Onsager's bound for 120 ions in an anisotropic harmonic trap

120 classical point ions move in three dimensions, each of charge q = 1. A pair at distance r has the energy qq′/r, and the trap gives each particle (x² + 16y² + 16z²)/2. Enclose the lowest energy E₀.

Bounds are rounded outwards (lower ones down, upper ones up), and the balanced spring constants down. Gaps come from the printed bounds.

Onsager's idea is to smear each charge over a ball of radius a. By Newton's theorem that can only lower the repulsions, and it adds the self-energy 3q²/(5a). The result is a charged fluid, whose energy is convex in its density, so it can't lie below the fluid's equilibrium.

The fluid. A uniform ellipsoid with charge Q = 120 cancels the trap if its semi-axes have the product 3Q/33 = 120/11 and its depolarizing factors are 1/33, 16/33 and 16/33. The semi-axes X, Y, Z = 8.61962, 1.125, 1.125 balance spring constants of 0.99999, 15.99982, 15.99982, just below the true ones, which keeps the bound valid. Its energy is 0.9Q² R_F(X², Y², Z²) = 12960 × 0.3188807 ≈ 4132.69, with Carlson's elliptic integral.

Smearing also raises a particle's trap energy by (33/10)qa². The two costs are least at a³ = (1/11)q, when the ball has the fluid's density, and then total 0.9q²/a. So a = 0.4496, and with the unrounded a each particle costs 2.00158. Subtracting 240.19 gives E₀ ≥ 3892.50.

The best of 167 numerical descents gives 3892.50 ≤ E₀ ≤ 3896.63. Smearing adds 4.852 to each of its second moments Σqx², which the table compares with the fluid's.
axis | fluid's edge | farthest particle | fluid's moment | crystal's | smeared crystal's
x | 8.62 | 8.00 | 1783 | 1775 | 1780
y | 1.13 | 0.79 | 30.38 | 25.70 | 30.55
z | 1.13 | 0.79 | 30.38 | 25.71 | 30.56

Overlapping balls account for 11.9% of the gap (uncertified, from unrounded values): 409 pairs within 0.90, the closest at 0.65. The rest is the smeared crystal's energy above the fluid's. Relative to the correlation energy, 236.1, by which the crystal undercuts the 4132.69 of the fluid, the gap is 1.7%. Other shapes, each at its best size, do no better:
smearing | lower bound | gap
hollow spheres | 3880.5 | 6.8%
Gaussian clouds | 3884.3 | 5.2%

By the virial theorem the trap holds a third of E₀, so in any ground state its energy is between 1297.50 and 1298.88.